Sum-rule bounds on the π polarizability of BH₂CHCHCHCHCHCH₂

C₆H₉B is the planar all-trans zigzag BH₂–CH–CH–CH–CH–CH–CH₂, numbered 1 to 7 in that order. Its chain bonds lie in the yz plane at ±30° to +y, with the even atoms towards +z, and all its angles are 120°. It has B1–C2 = 1.54, C2–C3 = 1.37, C3–C4 = 1.45, C4–C5 = 1.37, C5–C6 = 1.45, C6–C7 = 1.35, B–H = 1.19 and C–H = 1.09 Å. Ĥ is the Coulomb Hamiltonian of 6 π electrons (44 more are frozen) in 7 orbitals: π₁² π₂² π₃² of Hartree–Fock (RHF) in cc-pVDZ, and the 4 virtual π combinations closest to the STO-3G space. Its rounded integrals define a finite-basis problem, not the continuum one. Energies are in Eh, with totals counted from E(RHF) = −257.085 Eh. The Fock levels are π₁ −0.472, π₂ −0.399 (24% each on C3 and C6), π₃ −0.297 (23% on C2), π₄ 0.126 (26% on B1), π₅ 0.243 (33% on B1), π₆ 0.349 (24% on C6) and π₇ 0.414 (23% on C3). Percentages are uncertified weights of orbitals on atoms and, below, of vectors in excitations i → a of the RHF determinant (only the largest are listed).

ψ is the lowest of 490 ¹A′ states (in Cs). An excited state n, at ω above it, has strength s = |⟨n|Y|ψ⟩|², where Y sums the electrons' coordinates. Bound α_yy = 2Σs/ω, and likewise α_zz, in atomic units, from the sums m_k = Σsωᵏ, which are expectation values in ψ, and a sharp floor under ω. Bounds are rounded outwards. Widths are taken from the printed bounds; other table entries, intermediate steps and diagnostics use unrounded values.

Y takes ψ into 489 excited ¹A′ states, as 83% π₃ → π₄ and 5.6% π₂ → π₅. The lowest (21% π₃² → π₄²) has ω ≥ Δ = 0.271. Both ψ and Δ come from an untimed diagonalization, and are then verified. The sums are m₀ = 9.42507, m₁ = 2.93965, m₂ = 0.962903 and m₃ = 0.342829. Putting every ω at Δ gives Unsöld's α_yy ≤ 2m₀/Δ = 18.850/0.271 ≈ 69.6. The mean is a₁ = m₁/m₀ = 0.31190, so by convexity α_yy ≥ 18.850/0.31190 ≈ 60.4. With the variance b₁² = m₂/m₀ − a₁² ≈ 0.004884, the worst case is a 2×2 matrix with elements a₁, b₁ and a* that has one level at Δ. That needs a* = 0.271 + 0.004884/(0.31190 − 0.271) ≈ 0.3904, so α_yy ≤ 18.850/(0.31190 − 0.004884/0.3904) ≈ 63.0. From m₃ the true element is a₂ ≈ 0.6114, and 18.850/(0.31190 − 0.004884/0.6114) ≈ 62.02 is a lower bound again. In general the sums through m_2k fix k Lanczos steps, and α_yy = 2m₀/(a₁ − b₁²/(a₂ − b₂²/…)). As the derivatives of 1/ω alternate in sign, this is too low when cut off after a_k (Gauss), and too high when closed by the a* that puts a pole at Δ (Radau):
k | a_k | b_k | a* | α_yy ≥ | ≤ | width/middle
1 | 0.3119 | 0.06989 | 0.3904 | 60.4 | 63.0 | 4.2%
2 | 0.6114 | 0.2647 | 0.5881 | 62.02 | 62.43 | 0.66%
3 | 0.9652 | 0.3173 | 0.5380 | 62.246 | 62.309 | 0.10%
4 | 1.114 | 0.4182 | 0.5746 | 62.272 | 62.285 | 0.021%

The 4 steps take 2 ms. At k = 2, Gauss puts the rounded strengths 8.983 at 0.296 and 0.442 at 0.627, and Radau 5.961 at 0.271, 3.386 at 0.371 and 0.078 at 0.869. The uncertified spectrum's main lines are 0.307 at 0.271 (21% π₃² → π₄²), 7.54 at 0.286 (74% π₃ → π₄) and 0.724 at 0.383 (41% π₃ → π₅). Radau's pole at Δ gives 70% of its bound, but the real level only 3.6% of α_yy. The upper side has 36% of the unrounded slack. The oscillator strengths sum to 2m₁ = 5.88, against 6 active electrons.

Z takes ψ into 489 excited ¹A′ states, as 33% π₁ → π₇, 22% π₂ → π₆ and 11% π₃ → π₅. The lowest (21% π₃² → π₄²) has ω ≥ Δ = 0.271. Here m₀ = 1.816, so α_zz ≤ 3.631/0.271 ≈ 13.4, and then:
k | a_k | b_k | a* | α_zz ≥ | ≤ | width/middle
1 | 0.5407 | 0.1199 | 0.3243 | 6.71 | 7.32 | 8.7%
2 | 0.5577 | 0.2160 | 0.4709 | 7.052 | 7.130 | 1.1%
3 | 0.8887 | 0.3929 | 0.6405 | 7.089 | 7.106 | 0.24%

By each table's last row, the difference α_yy − α_zz lies in [55.166, 55.196], and its sign is settled at k = 1. At a frequency ν < 0.271, 2/ω becomes 1/(ω − ν) + 1/(ω + ν). At k = 4, the ν² coefficient of α_yy lies in [714.2, 716.5], and α_yy(ν) in:
ν | k = 1 | k = 2 | k = 4
0.081 | [64.8, 68.5] | [66.94, 67.66] | [67.354, 67.387]
0.16 | [82.0, 92.5] | [87.0, 90.2] | [88.57, 88.86]
0.24 | [148, 257] | [177, 236] | [195, 211]

Changing C3–C4 from 1.45 Å, with new orbitals:
C3–C4 | Δ | m₀ | a₁ | b₁ | α_yy at k = 1 | at k = 4
1.30 Å | 0.253 | 10.48 | 0.2925 | 0.0703 | [71.6, 75.1] | [74.033, 74.051]
1.60 Å | 0.288 | 8.555 | 0.3315 | 0.0689 | [51.6, 53.6] | [53.0527, 53.0612]
1.70 Å | 0.298 | 8.108 | 0.3430 | 0.0673 | [47.2, 48.9] | [48.4885, 48.4952]

So α_yy falls at each step from 1.30 Å to 1.70 Å.